An electron in a nanocrystal of tetrahedral symmetry with 16 facets

In nm, the crystal is cut out by x + y + z ≤ 5 and 2x + y + z ≤ 7, with their images under permutations of x, y and z and changes of two signs. Bound the lowest eigenvalue λ of the continuum −∇² with hard walls, and the confinement energy 38.1λ/m meV for an effective mass of m = 0.1 electron masses.

Bounds are rounded outwards (lower ones down, upper ones up). Gaps, percentages and energies in meV come from the printed bounds.

facet | copies | corners | area | distance from (0, 0, 0) | copies×area/distance
x + y + z = 5 | 4 | (2, 2, 1), (1, 2, 2), (2, 1, 2) | √3/2 | 5√3/3 | 6/5
2x + y + z = 7 | 12 | (7/2, 7/2, −7/2), (2, 2, 1), (2, 1, 2), (7/2, −7/2, 7/2) | 6√6 | 7√6/6 | 432/7

The volume is 10/3 + 168 = 514/3, and a ball of that volume has a lower level (Faber–Krahn), so λ ≥ 0.8313. A trial state that is constant on scaled copies of the surface gives λ ≤ π²Σ(area/distance)/(3×volume) ≈ π²×62.914/(3×171.33), at most 1.209.

The section at height z or −z has the area S = 98/3 − 4z²/3 for 0 ≤ z ≤ 1, 97/3 + 2z/3 − 5z²/3 for 1 ≤ z ≤ 2 and 49/3 + 56z/3 − 20z²/3 for 2 ≤ z ≤ 7/2. By Faber–Krahn in the plane it costs at least V = (2.4048255…)²π/S, so the lowest level of −f″ + Vf is a lower bound. With each slab's least V, integrate −f″ + Vf = 0.801f downwards from f(7/2) = 0:

down to z | largest S | V ≥ | −f′/f
3.4 | 2.733 | 6.64 | 10.2
3.2 | 7.800 | 2.32 | 3.50
3 | 12.33 | 1.47 | 2.14
2.8 | 16.33 | 1.11 | 1.55
2.6 | 19.80 | 0.917 | 1.20
2.4 | 22.73 | 0.799 | 0.967
2.2 | 25.13 | 0.722 | 0.797
2 | 27.00 | 0.672 | 0.665
1.8 | 28.13 | 0.645 | 0.559
1.6 | 29.13 | 0.623 | 0.471
1.4 | 30.00 | 0.605 | 0.394
1.2 | 30.73 | 0.591 | 0.326
1 | 31.33 | 0.579 | 0.264
0.8 | 31.81 | 0.571 | 0.207
0.6 | 32.19 | 0.564 | 0.153
0.4 | 32.45 | 0.559 | 0.102
0.2 | 32.61 | 0.557 | 0.052
0 | 32.67 | 0.556 | 0.0024

With no node and f still growing at the middle, λ ≥ 0.801. Among states even under x ↔ y and x ↔ −y, Liu's Crouzeix–Raviart bound (8568 faces) puts the first two levels above 0.887 and 1.61. Given the second, Lehmann–Goerisch turns each Ritz upper bound into a lower one, here with polynomials on 56 tetrahedra:

degree | functions | lower | upper | gap/upper | time
2 | 48 | 0.918 | 0.998 | 8.0% | 20 ms
3 | 191 | 0.9631 | 0.9662 | 0.32% | 40 ms
4 | 488 | 0.96469 | 0.96517 | 0.050% | 80 ms
6 | 1768 | 0.964956 | 0.965032 | 0.0079% | 0.4 s

With 0.964956 ≤ λ ≤ 0.965032, the energy is 367.648 to 367.678 meV, of which Faber–Krahn proves 86% and the slices 83%. The lowest level that is odd under x ↔ y lies in [1.8847, 1.8871], by the same method, so it is 350.39 to 351.34 meV higher.